A sum of squares for the Ising model in a tilted field on a square

Each site has a spin ½ with Pauli matrices X, Y, Z, and a string is a product of these. Enclose the lowest eigenvalue E₀ of
  (a) H = −2Z₁Z₂ − Z₁Z₄ − Z₂Z₃ − 2Z₃Z₄ − X₁ − 5X₂ − X₃ − 5X₄ − Z₁ − 2Z₂ − Z₃ − 2Z₄
  (b) H = −Z₁Z₂ − Z₁Z₄ − Z₂Z₃ − Z₃Z₄ − 2X₁ − 2X₂ − 2X₃ − 2X₄ − Z₁ − Z₂ − Z₃ − Z₄

Bounds are rounded outwards (lower ones down, upper ones up). Unless stated otherwise, percentages come from the rounded numbers as printed.

(a) Giving each term its own lowest eigenvalue, E₀ ≥ −24. The aim is to write the energy as a constant plus squares A†A, whose means cannot be negative. H is unchanged by the site permutation (1 3)(2 4). Average the ground state over the group that this generates, and write ≃ between operators that then have equal means. Then H ≃ −4Z₁Z₂ − 2Z₁Z₄ − 2X₁ − 10X₂ − 2Z₁ − 4Z₂. In A†A, two strings with real coefficients leave a cross term only if they commute, and a relative factor i reverses that. Take
  A₁ = 6 − Z₁Z₄ − 2Z₃Z₄ − 5X₄ − 2Z₄
    A₁² = 70 − 12Z₁Z₄ − 24Z₃Z₄ − 60X₄ − 24Z₄ + 4Z₁Z₃ + 4Z₁ + 8Z₃ ≃ 70 − 12Z₁Z₄ − 24Z₁Z₂ − 60X₂ − 24Z₂ + 4Z₁Z₃ + 12Z₁
  A₂ = 2 − 2Z₁ + iY₁
    A₂†A₂ = 9 − 8Z₁ − 4X₁
Let W = A₁² + 3A₂†A₂, and compare it with the energy term by term:
operator | coefficient in W | in 6H
Z₁Z₂ | −24 | −24
Z₁Z₄ | −12 | −12
X₁ | 3·(−4) = −12 | −12
X₂ | −60 | −60
Z₁ | 12 + 3·(−8) = −12 | −12
Z₂ | −24 | −24
Z₁Z₃ | 4 | 0
1 | 70 + 3·9 = 97 | 0
So 6H ≃ W − 97 − 4Z₁Z₃. As ⟨W⟩ ≥ 0 and no string's mean exceeds 1 in size, E₀ ≥ (−97 − 4)/6 = −101/6 ≥ −16.8334.

For an upper bound, take these blocks side by side (unnormalized, with Z = 1 on ↑):
  7|↑↑⟩ + 3|↑↓⟩ + |↓↑⟩ + |↓↓⟩ on sites 1 and 2, with ⟨X₁⟩ = 1/3, ⟨Z₁⟩ = 14/15, ⟨X₂⟩ = 11/15, ⟨Z₂⟩ = ⟨Z₁Z₂⟩ = 2/3
  7|↑↑⟩ + 3|↑↓⟩ + |↓↑⟩ + |↓↓⟩ on sites 3 and 4, with ⟨X₃⟩ = 1/3, ⟨Z₃⟩ = 14/15, ⟨X₄⟩ = 11/15, ⟨Z₄⟩ = ⟨Z₃Z₄⟩ = 2/3
A term's mean is the product of its parts' means in the blocks. This gives ⟨H⟩ = −2·(2/3) − (14/15)·(2/3) − (2/3)·(14/15) − 2·(2/3) − 1/3 − 5·(11/15) − 1/3 − 5·(11/15) − 14/15 − 2·(2/3) − 14/15 − 2·(2/3) = −148/9 ≤ −16.4444.

Hence −16.8334 ≤ E₀ ≤ −16.4444, a gap of 2.4% of the trial energy's depth below the spectrum's mean (at 0). Numerically (uncertified) E₀ ≈ −16.4920, so the lower bound has 88% of the slack. Of the unrounded lower bound's slack in the ground state, in shares rounded to add up, the squares in turn hold 56%, 20%, and the leftover terms 24%.

(b) Term by term, E₀ ≥ −16. H is unchanged by the site permutations (1 2 3 4) and (1 3). Average the ground state over the group that these generate, and write ≃ between operators that then have equal means. Then H ≃ −4Z₁Z₂ − 8X₁ − 4Z₁. Take
  A₁ = 6 − 2Z₂Z₃ − 4X₂ − 3Z₂
    A₁² = 65 − 24Z₂Z₃ − 48X₂ − 36Z₂ + 12Z₃ ≃ 65 − 24Z₁Z₂ − 48X₁ − 24Z₁
Let W = A₁²:
operator | in W | in 6H
Z₁Z₂ | −24 | −24
X₁ | −48 | −48
Z₁ | −24 | −24
1 | 65 | 0
So 6H ≃ W − 65. As ⟨W⟩ ≥ 0, E₀ ≥ −65/6 ≥ −10.8334.

For an upper bound, take these blocks side by side:
  6|↑↑⟩ + 2|↑↓⟩ + 2|↓↑⟩ + |↓↓⟩ on sites 1 and 2, with ⟨X₁⟩ = ⟨X₂⟩ = 28/45, ⟨Z₁⟩ = ⟨Z₂⟩ = 7/9, ⟨Z₁Z₂⟩ = 29/45
  6|↑↑⟩ + 2|↑↓⟩ + 2|↓↑⟩ + |↓↓⟩ on sites 3 and 4, with ⟨X₃⟩ = ⟨X₄⟩ = 28/45, ⟨Z₃⟩ = ⟨Z₄⟩ = 7/9, ⟨Z₃Z₄⟩ = 29/45
This gives ⟨H⟩ = −29/45 − (7/9)·(7/9) − (7/9)·(7/9) − 29/45 − 2·(28/45) − 2·(28/45) − 2·(28/45) − 2·(28/45) − 7/9 − 7/9 − 7/9 − 7/9 = −4288/405 ≤ −10.5876.

Hence −10.8334 ≤ E₀ ≤ −10.5876, a gap of 2.3% of the trial energy's depth below the spectrum's mean (at 0). Numerically E₀ ≈ −10.6217, so the lower bound has 86% of the slack.